Zero-point energy of ¹²¹Sb³²S from local energies

The ²Π state of ¹²¹Sb³²S, not rotating and with electron spin ignored, is modelled in cm⁻¹ on the whole line by

H = −1.707 d²/dx² + V, V = 32980y² + 1200y³ + 700y⁴, y = 1 − e⁻ˣ < 1.

Here x = 1.6(r − 2.24) for a bond length r in Å, and the reduced mass 25.286 u gives the kinetic coefficient K = 1.707. V was fitted to CCSD(T)/def2-TZVPP energies from 2.02 to 2.52 Å (rms error 5 cm⁻¹ about its unrounded minimum) and made to keep a single well outside that range; the rounded numbers define H.

Enclose the lowest eigenvalue E₀, and test the spectroscopic formulas for ¹²¹Sb³²S against it. All claims are about this model, not about experiment.

Bounds, including any figure marked "at least", are rounded outwards (lower ones down, upper ones up). Slacks and percentages come from the printed numbers.

Expanding, V = 32980(x² − 0.9636x³ + 0.55x⁴ + …). Perturbation theory then gives levels Y₀₀ + ωₑ(v + ½) − ωₑxₑ(v + ½)², with ωₑ = 2√(1.707·32980) = 474.5391870, ωₑxₑ = 1.5637252 and Dunham's constant Y₀₀ = 0.0053285.

A Morse curve D(y − η)² has levels (2v + 1)√(KD)(1 − η) − K(v + ½)². With D = 32475 and η = −0.00013, V minus that curve is about −0.0005488 − 8.444y + 505y² + 1200y³ + 700y⁴, which is at least −0.036 (lowest at y = 0.008). So

E₀ ≥ √(1.707·32475)·1.00013 − 1.707/4 − 0.036 ≥ 235.01.

For A = d/dx + W(y), H = K A†A + U with U = V − KW² + K(1 − y)dW/dy, so E₀ ≥ min U. A linear W repeats the Morse comparison. A term wy² in W would cancel the 1200y³ at w ≈ 2.53, and keeps U bounded below for |w| < √(700/1.707) = 20.3. Take

W = −0.48181 + 139y + 2.53y²,
U ≈ 236.8767 + 0.005428y − 5.423y² − 0.6014y³ + 689.1y⁴.

U has minima 236.8659 at y = −0.063 and 236.8663 at y = 0.063, so E₀ ≥ 236.865. That removes 99% of the Morse bound's slack. It is still 0.019 under the best upper bound below, 236.8839362. In an uncertified grid solution the discarded K⟨A†A⟩ accounts for under 10⁻⁵ cm⁻¹, and the rest is the mean of U above the bound.

From above, take φ = exp(−138.53x − 139e⁻ˣ). Integrating by parts, 278⟨yⁿ⁺¹⟩ = (0.94 − n)⟨yⁿ⟩ + n⟨yⁿ⁻¹⟩, so ⟨y⟩ = 0.003381, ⟨y²⟩ = 0.00359639253, ⟨y³⟩ = 1.0613×10⁻⁵ and ⟨y⁴⟩ = 3.8731×10⁻⁵. The kinetic energy is 1.707·138.53/2, and

E₀ ≤ ⟨H⟩ ≈ 118.235355 + 118.609026 + 0.012736 + 0.027112, at most 236.88423.

The local energy Hφ/φ ≈ 236.896 − 14.24y − 0.947y² + 1200y³ + 700y⁴ has variance σ² = 0.39725. Also V ≥ 32490(y + 0.0004)² − 1, which puts E₁ above 701.9. Temple's inequality, E₀ ≥ ⟨H⟩ − σ²/(E₁ − ⟨H⟩), then lowers ⟨H⟩ by 0.39725/(701.9 − 236.88423) ≈ 0.000854, to E₀ ≥ 236.88337.

Now multiply φ by a polynomial F(y). Any positive ψ gives Barta's bound E₀ ≥ min Hψ/ψ, which is the factorization with W = −ψ′/ψ; a linear program chooses F for it. Temple's bound uses the F of lowest energy (Ritz's). Each slack is the distance below 236.8839362, relative to the anharmonic shift |E₀ − ωₑ/2| = 0.386.

degree ≤ | Barta | slack | Temple | slack | Ritz (upper) | time
0 | −384.00 | 161000% | 236.88337 | 0.15% | 236.88423 | 300 ms
2 | 235.60 | 333% | 236.88337 | 0.15% | 236.88422 | 300 ms
4 | 236.835 | 13% | 236.8839357 | 0.00013% | 236.8839363 | 400 ms
6 | 236.8824 | 0.40% | 236.8839361 | 2.6×10⁻⁵% | 236.8839362 | 700 ms
8 | 236.883918 | 0.0047% | 236.8839361 | 2.6×10⁻⁵% | 236.8839362 | 2.5 s

Barta's certificate for degree ≤ 6 is F = 1 + 0.011892y + 0.00429y² − 0.8373y³ − 1.008y⁴ − 0.68y⁵ + 1.51y⁶. Its local energy dips to 236.88246 at y = −0.119, 236.88244 at y = −0.010 and 236.88246 at y = 0.091, while φ has an rms width of 0.060 in y. Sturm's theorem shows that neither F nor (H − 236.8824)(Fφ)/φ has a root with y ≤ 1.

Barta's bound passes Temple's for φ alone at degree 8. For ¹²¹Sb³²S the best enclosure is 236.8839361 ≤ E₀ ≤ 236.8839362 cm⁻¹. Hence ωₑ/2 = 237.270 is too high by at least 0.38, ωₑ/2 − ωₑxₑ/4 = 236.87866 is too low by at least 0.0052 and ωₑ/2 − ωₑxₑ/4 + Y₀₀ = 236.8839907 is too high by at least 5.4×10⁻⁵.

Gaps and ratios use the printed bounds unless stated. Intermediate decimals and uncertified values are each rounded from full precision. The final lower bound is the table's at degree 6, and the worked certificates are lower rungs.